Ground state of 6 logarithmic charges on the real line beside 1 fixed charge

6 classical unit charges move on the real line, with the pair energy −ln|x − x′|. Each also has the energy U(x) = x²/2 − 3x − ln|x|, from a displaced harmonic trap and a charge 1 fixed at 0. Find the lowest energy E₀, and how many charges lie on each side of 0.

Bounds, including the cost of any other n, are rounded outwards (lower ones down, upper ones up). Gaps come from the printed bounds.

With the order fixed, and the number n of charges left of 0, every term is convex, so the energy lies above its tangent plane and a stationary point is that sector's minimum. Following Stieltjes, let y = Π(x − x_i). The force on x_i from the other mobile charges is y″/(2y′), and must equal U′ = x − 3 − 1/x. So xy″ + (−2x² + 6x + 2)y′ vanishes at all 6 zeros of y, and is a multiple of y. The leading power fixes the factor as −12x + λ, with λ still free.

Moving −12xy to the left leaves a tridiagonal eigenvalue problem for λ:
1 ↦ 12x
x ↦ 10x² + 6x + 2
x² ↦ 8x³ + 12x² + 6x
x³ ↦ 6x⁴ + 18x³ + 12x²
x⁴ ↦ 4x⁵ + 24x⁴ + 20x³
x⁵ ↦ 2x⁶ + 30x⁵ + 30x⁴
x⁶ ↦ 36x⁶ + 42x⁵
The leading minors of λ minus this matrix, by the three-term recursion, are
λ
λ² − 6λ − 24
λ³ − 18λ² − 12λ + 288
λ⁴ − 36λ³ + 216λ² + 1080λ − 2880
λ⁵ − 60λ⁴ + 960λ³ − 1944λ² − 27360λ + 34560
λ⁶ − 90λ⁵ + 2640λ⁴ − 26424λ³ + 5040λ² + 725760λ − 691200
λ⁷ − 126λ⁶ + 5796λ⁵ − 116424λ⁴ + 875664λ³ + 707616λ² − 24520320λ + 21980160

The last has 7 real roots. Each gives a y with a different n, as isolating its zeros in interval arithmetic shows, so every sector is covered. Σx and E use the unrounded zeros.
λ | Σx | zeros | n | E, at least
−4.591 | 20.295 | 1.215, 2.11, 2.944, 3.771, 4.636, 5.62 | 0 | −34.919980
0.949 | 17.525 | −0.477, 1.761, 2.697, 3.578, 4.477, 5.489 | 1 | −32.7034
7.873 | 14.064 | −0.837, −0.256, 2.298, 3.294, 4.255, 5.309 | 2 | −27.5686
15.97 | 10.015 | −1.147, −0.542, −0.165, 2.856, 3.945, 5.069 | 3 | −19.2558
25.056 | 5.472 | −1.426, −0.812, −0.389, −0.117, 3.474, 4.742 | 4 | −7.5217
35.007 | 0.496 | −1.681, −1.066, −0.619, −0.296, −0.089, 4.248 | 5 | 7.8900
45.735 | −4.867 | −1.918, −1.304, −0.845, −0.494, −0.236, −0.071 | 6 | 27.3094
Each sector attains its E, so −34.919980 ≤ E₀ ≤ −34.919979, with n = 0. Any other n costs at least 2.2 more. For n = 0, y ≈ x⁶ − 20.30x⁵ + 165.0x⁴ − 684.8x³ + 1521x² − 1702x + 741.5.

Cluster bounds, for comparison. Averaging over all subsets of m charges, E is 30/(m(m − 1)) times the mean energy of a subset in the weaker field tU, with t = (m − 1)/5. The same equation gives a subset's minimum. The last column is the gap per pair, relative to the unit coupling.
m | t | best positions | minimum | factor | lower bound | gap
2 | 1/5 | 1.869, 4.871 | −2.86304 | 15 | −42.946 | 54%
3 | 2/5 | 1.561, 3.353, 5.217 | −7.80318 | 5 | −39.016 | 27%
4 | 3/5 | 1.397, 2.716, 4.001, 5.406 | −14.81500 | 5/2 | −37.038 | 14%
5 | 4/5 | 1.291, 2.351, 3.355, 4.381, 5.53 | −23.86175 | 3/2 | −35.793 | 5.8%